Lowest level of an undecomino with hard, free and attractive walls

· A · · ·
B C · · ·
D E F · ·
G H I J K

In the union of these 11 unit squares, a particle has the energy ∫|∇ψ|² + ∮αψ², so that ∂ψ/∂n + αψ = 0 on the boundary. Here α = −1.5 along the top of F; α = 0 (free, or Neumann) along the right of K; and α = ∞ (hard, ψ = 0) on every other wall. Bound the lowest eigenvalue λ, in the continuum, and decide its sign. How does λ respond to a change of one wall?

Bounds are rounded outwards (lower ones down, upper ones up). Gaps come from the printed numbers.

Along a straight run of squares, the energy per unit probability is at least the lowest level of an interval with the same length and end coefficients.

direction | runs | length | α at the ends | level ≥
along x | A | 1 | ∞, ∞ | 9.869
along x | BC | 2 | ∞, ∞ | 2.467
along x | DEF | 3 | ∞, ∞ | 1.096
along x | GHIJK | 5 | 0, ∞ | 0.098
along y | ACEH | 4 | ∞, ∞ | 0.616
along y | BDG | 3 | ∞, ∞ | 1.096
along y | FI | 2 | −1.5, ∞ | −2.228
along y | J, K | 1 | ∞, ∞ | 9.869

No square's two runs are cheaper than I's, so slicing gives λ ≥ −2.13.

From above, try a piecewise bilinear ψ with these corner values:

· 0 0 · · ·
0 0 0 · · ·
0 7 0 0 · ·
0 8 7 0 0 0
0 0 0 0 0 0

Summed over A to K, ∫|∇ψ|² = (0 + 196 + 196 + 340 + 228 + 196 + 256 + 340 + 196 + 0 + 0)/6 = 974/3 and ∫ψ² = (0 + 196 + 196 + 676 + 1194 + 196 + 256 + 676 + 196 + 0 + 0)/36 = 1793/18. The integral of ψ² is 0 where α = −1.5. So λ ≤ 5844/1793 ≤ 3.260.

Hersch's method gives each shared edge its own number p, and adds p∫ψ² over that edge to the energy on one side and −p∫ψ² on the other, which changes nothing in total. Each square then separates into intervals with these Robin coefficients at their ends (α at walls), and λ is at least the lowest square's level. The table gives each interval's two coefficients and its ground state, with rounded constants and coordinates measured within the square, and adds up the exact levels, each rounded down.

square | x ends: ground state | y ends: ground state | level ≥
A | (∞, ∞): sin(πx) | (−2.9, ∞): sinh(2.88(1−y)) | 9.869 − 8.306 = 1.563
B | (∞, −1.1): sinh(0.553x) | (−0.3, ∞): sin(1.35(1−y)) | −0.307 + 1.829 = 1.522
C | (1.1, ∞): sin(2.06(1−x)) | (−1.7, 2.9): sinh(1.67(1−y) + 0.66) | 4.247 − 2.782 = 1.465
D | (∞, −0.7): sin(0.921x) | (0.3, 0.3): cos(0.756y − 0.38) | 0.847 + 0.571 = 1.418
E | (0.7, −0.8): cosh(0.826x + 1.2) | (1, 1.7): cos(1.46y − 0.60) | −0.682 + 2.134 = 1.452
F | (0.8, ∞): sin(1.96(1−x)) | (0.6, −1.5): cosh(1.56y + 0.41) | 3.836 − 2.434 = 1.402
G | (∞, −1.1): sinh(0.553x) | (∞, −0.3): sin(1.35y) | −0.307 + 1.829 = 1.522
H | (1.1, 0.6): cos(1.20x − 0.74) | (∞, −1): y | 1.447
I | (−0.6, 2.9): sin(0.560(1−x) + 0.19) | (∞, −0.6): sin(1.05y) | 0.314 + 1.108 = 1.422
J | (−2.9, 2.8): cosh(2.90(1−x) + 2.0) | (∞, ∞): sin(πy) | −8.412 + 9.869 = 1.457
K | (−2.8, 0): cosh(2.82(1−x)) | (∞, ∞): sin(πy) | −7.953 + 9.869 = 1.916

Hence λ ≥ 1.402, set by F. Subdividing tightens this. Each row below uses the optimal p on its grid for the lower bound, and Rayleigh–Ritz with piecewise biquadratic functions for the upper one. The best trial state's kinetic energy is 2.93. Graded parts grow as 1:3:5:… from both ends.

parts per side | numbers p | functions | lower | upper | gap/kinetic energy | time
1 | 13 | 29 | 1.432 | 2.489 | 36% | 5 ms
2 equal | 70 | 147 | 1.670 | 2.369 | 24% | 10 ms
4 graded | 316 | 647 | 1.943 | 2.252 | 11% | 30 ms
8 graded | 1336 | 2703 | 2.072 | 2.202 | 4.4% | 0.1 s
16 graded | 5488 | 11039 | 2.128 | 2.182 | 1.8% | 0.5 s

The attraction is too weak to pull λ below zero, which the printed certificate is the first to prove.

With a single wall changed, the same two methods give these enclosures of λ, for seven of the ten walls.

wall | α | lower | upper
right of K | 0 → ∞ | 2.110 | 2.188
top of F | −1.5 → 0 | 2.453 | 2.483
top of A | ∞ → 0 | 2.110 | 2.188
top of B | ∞ → 0 | 2.063 | 2.142
left of A | ∞ → 0 | 2.102 | 2.181
top of JK | ∞ → 0 | 2.085 | 2.166
left of BDG | ∞ → 0 | 1.383 | 1.407